Glauber dynamics of the hard-core gas on the triangular lattice

Every site of the triangular lattice (each site has 6 neighbours) has a particle (●) or none (○). A configuration's weight has a factor 0 per bond with both ends occupied and 1/3 per particle. At rate 1 each site is redrawn given the rest. Bound the generator's least nonzero decay rate Δ, for all large periodic systems whose sides are multiples of 6 cells.

All bounds and ranges are rounded outwards (lower limits down, upper ones up). The percentage width comes from the printed bounds.

Dobrushin's bound. A one-site difference between two coupled copies heals at rate 1. It spreads to a neighbour no faster than its influence, the total variation by which it changes that neighbour's law. So Δ ≥ 1 − Σ influence. Throughout, outside neighbours are treated as independent, even if shared or adjacent, which only adds cases. A site's law, as one neighbour (the partner) changes, with one row for each value of its odds:
other neighbours | odds ●:○ without the partner | P(●) if the partner is ●, ○ | influence
●●●●● | 0:1 | 0, 0 | 0
○○○○○ | 1:3 | 0, 1/4 | 1/4
Here 1 − (6·1/4) is −1/2, so it fails.

Pairs. Minus the generator is a sum H of projectors hₓ = 1 − (conditional average over site x), which commute unless adjacent, so H² ≥ H + Σ{h,h′} over bonds. Also {h,h′} ≥ −c(h + h′), with c the two sites' maximal correlation given the rest. The largest distinct values:
their odds without each other | joint weights | c²
1:3, 1:3 | [[0,1], [1,3]] | 1²/(1·4·1·4) = 1/16
So the largest c equals the largest influence, and this gains nothing on Dobrushin.

Clusters. A semidefinite program shares the products in H² among the bonds and the connected sets of k sites, so that each set's Σb{h,h′} + Σah is ≥ 0 for every boundary. Then Δ ≥ 1 − Σa, summed over the sets that contain a site.
k | shapes | boundary cases | Δ ≥ (each a constant) | Δ ≥ (each a depends on the neighbours) | unknowns in the latter | seconds
2 | 1 | 2 | fails (≈ −0.50) | fails (≈ −0.50) | 1 | 0.01
3 | 2 | 10 | 0.249 | 0.249 | 7 | 0.01
4 | 4 | 37 | 0.317 | 0.317 | 23 | 0.04
5 | 8 | 162 | 0.358 | 0.358 | 77 | 0.2
Without the positive products of non-neighbours, k = 5 gives 0.263.

Upper bound. Δ ≤ ⟨H²⟩/⟨H⟩ for any test function. Take Σεₓuₓ, with u = 1, 0 on ●, ○ and ε having phases in multiples of π/3 whose differences have mean cosine −1/2 (averaging over the pattern's symmetric images gives every such bond that mean). With dₓ = hₓuₓ, the ratio is 1 + 2Σ_bonds Re(ε*ε′)⟨dd′⟩/Σ_sites |ε|²⟨d²⟩. Each average lies between its extremes over all boundary conditions of a surrounding patch:
patch | ⟨d²⟩ | ⟨dd′⟩ | Δ ≤
10 sites (0.01 s) | 0.056 to 0.188 | 0.0078 to 0.0376 | 0.876
14 sites (0.02 s) | 0.056 to 0.168 | 0.0078 to 0.0335 | 0.861
20 sites (0.5 s) | 0.0567 to 0.0944 | 0.0078 to 0.0234 | 0.753
Per cell, the last is 1 + (−3·0.0078)/(0.0944). So 0.358 ≤ Δ ≤ 0.753, a width of 52% of the upper bound.